16 strictly correlated electrons in a dome-shaped dot

In the continuous plane, 16 electrons have a density ρ ∝ (1 − r²/4)^(3/2) for r < 2. Pairs at distance d repel with w = exp(−d/5)/d. V is the least mean repulsion of any plan, a joint distribution of the 16 positions with density ρ.

Bounds on V are rounded outwards (lower ones down, upper ones up), and percentages come from the printed numbers unless stated otherwise.

A first bound uses only ∫r²ρ = 16·(8/7) = 128/7. As Σ_{i<j} d² = 16Σ|r_i|² − |Σr_i|², the mean d² of the 120 pairs is at most (2/15)·(128/7) ≈ 2.44, and since w is falling and convex in d², V is at least 120 times w at that d²: V ≥ 56.2.

Upper bounds. The mean number N(r) within r is 1, 2, … at r = 0.319, 0.456, 0.565, 0.659, 0.746, 0.828, 0.907, 0.984, 1.06, 1.14, 1.22, 1.30, 1.40, 1.50, 1.64. Cut ρ into 1600 thin annuli of equal weight, deal them into 100 equally likely configurations, optimize each one's angles and rotate it at random. Placing electrons at N(r) = t, 1 + t, 2 + t, … for 0 < t < 1 gives V ≤ 80.652, the zigzag t, 2 − t, 2 + t, 4 − t, 4 + t, … gives 80.501, and annealing the deal gives 80.401 (14 s).

Lower bounds. Suppose w ≥ g = u(r) + u(r′) + Σ_{l≤L} K_l(r, r′) cos lθ at all radii and mutual angles θ, where each kernel K_l is positive semidefinite. Summed over all pairs and self-pairs, its term is a sum of squared multipole moments, which average at least those of ρ (zero for l > 0). So V ≥ 15∫ρu + ½∬ρρK₀ − ½Σ∫ρK_l(r, r). A semidefinite program finds g in 20 radial splines, and interval arithmetic checks it everywhere, lowering it slightly where needed. Gaps to the best plan are relative to its repulsion:
L | unknowns | V ≥ | gap | time | g at r = r′ = 0.98
0 | 210 | 48.240 | 40% | 3 s | 0.345
1 | 420 | 67.041 | 17% | 5 s | 0.545 + 0.304 cos θ
2 | 630 | 74.588 | 7.2% | 6 s | 0.668 + 0.483 cos θ + 0.161 cos 2θ
3 | 840 | 77.919 | 3.1% | 7 s | 0.750 + 0.608 cos θ + 0.261 cos 2θ + 0.090 cos 3θ
4 | 1050 | 79.401 | 1.2% | 8 s | 0.809 + 0.702 cos θ + 0.337 cos 2θ + 0.152 cos 3θ + 0.052 cos 4θ
6 | 1470 | 80.276 | 0.16% | 11 s | 0.873 + 0.805 cos θ + 0.422 cos 2θ + 0.220 cos 3θ + 0.108 cos 4θ + 0.046 cos 5θ + 0.014 cos 6θ
8 | 1890 | 80.331 | 0.087% | 13 s | 0.887 + 0.829 cos θ + 0.442 cos 2θ + 0.239 cos 3θ + 0.122 cos 4θ + 0.057 cos 5θ + 0.022 cos 6θ + 0.006 cos 7θ
12 | 2730 | 80.335 | 0.082% | 33 s | 0.886 + 0.828 cos θ + 0.440 cos 2θ + 0.238 cos 3θ + 0.121 cos 4θ + 0.057 cos 5θ + 0.022 cos 6θ + 0.007 cos 7θ + 0.001 cos 8θ + 0.001 cos 11θ
Terms of g under 0.0005 in size are left out.

So 80.335 ≤ V ≤ 80.401. What follows is uncertified. In the best plan, multipole fluctuations account for 3% of the unrounded gap (l = 0), 7% (l = 1), 4% (l = 2), 5% (l = 3), 2% (l = 4), 7% (l = 5), 2% (l = 6) and 2% (l = 8). The rest is any other l, w − g on the plan's pairs, and discretization.

The bound's derivative approximates the Kantorovich potential v = δV/δρ; a trap −v would balance the repulsion. The last three columns are averages over the best plan, for an electron at r and for the count within r:
r | N(r) | ρ | v − v(1.8) | outward force | distance to nearest neighbour | count's variance
0.14 | 0.20 | 3.2 | 9.24 | 1.7 | 0.57 | 0.2
0.25 | 0.62 | 3.1 | 9.03 | 2.3 | 0.59 | 0.2
0.48 | 2.21 | 2.9 | 8.25 | 4.5 | 0.61 | 0.5
0.65 | 3.90 | 2.7 | 7.40 | 5.6 | 0.59 | 0.5
0.79 | 5.53 | 2.5 | 6.56 | 6.4 | 0.63 | 0.2
0.92 | 7.17 | 2.2 | 5.68 | 7.1 | 0.64 | 0.5
1 | 8.21 | 2.1 | 5.10 | 7.4 | 0.63 | 0.7
1.2 | 10.76 | 1.6 | 3.61 | 7.3 | 0.70 | 0.7
1.3 | 11.94 | 1.4 | 2.90 | 6.9 | 0.73 | 0.6
1.5 | 13.97 | 0.92 | 1.59 | 6.0 | 0.81 | 0.9
1.7 | 15.35 | 0.47 | 0.486 | 5.0 | 0.91 | 0.4
1.8 | 15.75 | 0.26 | 0 | 4.5 | 0.96 | 0.2

How closely the rounded series for g follow w at r = r′ = 0.98 (rounded and not yet lowered, they can slightly exceed it):
θ | w | L = 1 | L = 2 | L = 4 | L = 12
15° | 3.714 | 0.839 | 1.274 | 1.912 | 2.307
30° | 1.781 | 0.808 | 1.167 | 1.559 | 1.686
45° | 1.148 | 0.760 | 1.010 | 1.146 | 1.147
60° | 0.839 | 0.697 | 0.829 | 0.814 | 0.836
75° | 0.660 | 0.624 | 0.654 | 0.617 | 0.659
90° | 0.547 | 0.545 | 0.507 | 0.524 | 0.546
105° | 0.471 | 0.466 | 0.404 | 0.469 | 0.471
120° | 0.420 | 0.393 | 0.346 | 0.416 | 0.419
150° | 0.362 | 0.282 | 0.330 | 0.344 | 0.360
180° | 0.345 | 0.241 | 0.346 | 0.344 | 0.339

Each program's dual is a relaxed pair distribution. In any plan 16 + 2⟨Σ_{i<j} cos lθ⟩ is a mean square, but these distributions need to keep it nonnegative only for l ≤ L:
l | L = 1 | L = 2 | L = 4 | L = 12 | plan
1 | 0.2 | 0.1 | 0.3 | 0.1 | 0.2
2 | −217 | 1.1 | 0.8 | 1.4 | 1.6
3 | 59 | −206 | 0.5 | 0.9 | 0.5
4 | 235 | 72 | 7 | 1.2 | 2.1
5 | −53 | 38 | −155 | 13 | 12
6 | −180 | 205 | 92 | 8 | 6